The Neumann gap of a polyomino of 19 squares

· · A B · · · ·
· · · C · D · ·
· E F G H I J K
L M N O P Q R ·
· · S · · · · ·

With ∂ψ/∂n = 0 on the boundary of these 19 unit squares, the continuum −∇² has λ₁ = 0. Bound λ₂. Does the Payne–Weinberger bound for convex regions survive?

Bounds are rounded outwards (lower ones down, upper ones up). Widths come from the printed bounds.

Let m be the mean of ψ on a square. Over adjacent pairs, Σ(m − m′)² ≤ ∫|∇ψ|², and the variance within the squares is at most ∫|∇ψ|²/π². Adding the variances between and within them gives 1/λ₂ ≤ 1/a + 1/π², where a is the gap of the squares' graph Laplacian.

Dropping MN, NO, OP, PQ and QR leaves a tree. Join every pair of squares by its path. By Cauchy–Schwarz, 19/a is at most the largest total length of the paths through one link.

link | smaller side | sizes | each side's summed distances to it | total length
GH | DHIJKPQR | 8, 11 | 14, 22 | 8×11 + 11×14 + 8×22 = 418
HI | DIJKQR | 6, 13 | 7, 34 | 6×13 + 13×7 + 6×34 = 373
FG | EFLMNS | 6, 13 | 9, 29 | 6×13 + 13×9 + 6×29 = 369
EF | ELM | 3, 16 | 3, 45 | 3×16 + 16×3 + 3×45 = 231
IJ | JKR | 3, 16 | 2, 49 | 3×16 + 16×2 + 3×49 = 227
CG | ABC | 3, 16 | 3, 38 | 3×16 + 16×3 + 3×38 = 210
EM | LM | 2, 17 | 1, 61 | 2×17 + 17×1 + 2×61 = 173
BC | AB | 2, 17 | 1, 54 | 2×17 + 17×1 + 2×54 = 159
FN | NS | 2, 17 | 1, 48 | 2×17 + 17×1 + 2×48 = 147
LM | L | 1, 18 | 0, 78 | 18 + 78 = 96
AB | A | 1, 18 | 0, 71 | 18 + 71 = 89
JK | K | 1, 18 | 0, 66 | 18 + 66 = 84
JR | R | 1, 18 | 0, 66 | 18 + 66 = 84
NS | S | 1, 18 | 0, 65 | 18 + 65 = 83
DI | D | 1, 18 | 0, 53 | 18 + 53 = 71
IQ | Q | 1, 18 | 0, 53 | 18 + 53 = 71
HP | P | 1, 18 | 0, 46 | 18 + 46 = 64
GO | O | 1, 18 | 0, 43 | 18 + 43 = 61

So a ≥ 1/22 and λ₂ ≥ 0.0452. The full Laplacian has the diagonal (1, 2, 2, 1, 2, 3, 4, 3, 4, 3, 1, 1, 3, 4, 3, 3, 3, 2, 1). With 0.154 taken off it, the pivots are 0.846, 0.664, 0.340, 0.846, 1.85, 2.30, 0.470, 0.718, 1.27, 2.06, 0.360, 0.846, −0.194, 60.0, 8.95, 2.92, 1.95, 0.135, 0.013. Only M's is negative, so a > 0.154 and λ₂ ≥ 0.151. From above, try a bilinear ψ with these corner values:

  ·   · −12 −11 −11   ·   ·   ·   ·
  ·   · −12 −10 −10  17  16   ·   ·
  · −15 −13  −8  −2  12  17  22  24
−18 −16 −13  −7   1  10  17  21  24
−18 −17 −13  −9   1  10  17  19   ·
  ·   · −11 −12   ·   ·   ·   ·   ·

Summed from A to S, ∫|∇ψ|² = (16 + 6 + 240 + 84 + 40 + 184 + 322 + 820 + 226 + 124 + 40 + 16 + 76 + 160 + 496 + 486 + 294 + 64 + 40)/6 = 1867/3, ∫ψ² = (4564 + 3972 + 2136 + 8682 + 7330 + 3874 + 736 + 1396 + 7168 + 13402 + 18652 + 10720 + 7870 + 4048 + 688 + 1332 + 6708 + 12352 + 4570)/36 = 30050/9 and ∫ψ = −3/4. Without its mean, ψ gives λ₂ ≤ 0.187. On triangles of diameter h, Crouzeix–Raviart elements with Liu's correction, and conforming linear ones, give these lower and upper bounds:

h | edges | lower | upper | width/upper | time
1 | 129 | 0.161 | 0.188 | 14% | 8 ms
1/2 | 486 | 0.168 | 0.180 | 6.7% | 20 ms
1/4 | 1884 | 0.1717 | 0.1759 | 2.4% | 30 ms
1/8 | 7416 | 0.1730 | 0.1747 | 0.97% | 0.2 s (also bounding λ₃ to λ₆)

The farthest corners are 8 apart across and 2 in height. For a convex region, Payne and Weinberger would give λ₂ ≥ π²/68 = 0.145. Here it happens to hold, since λ₂ ≥ 0.1730.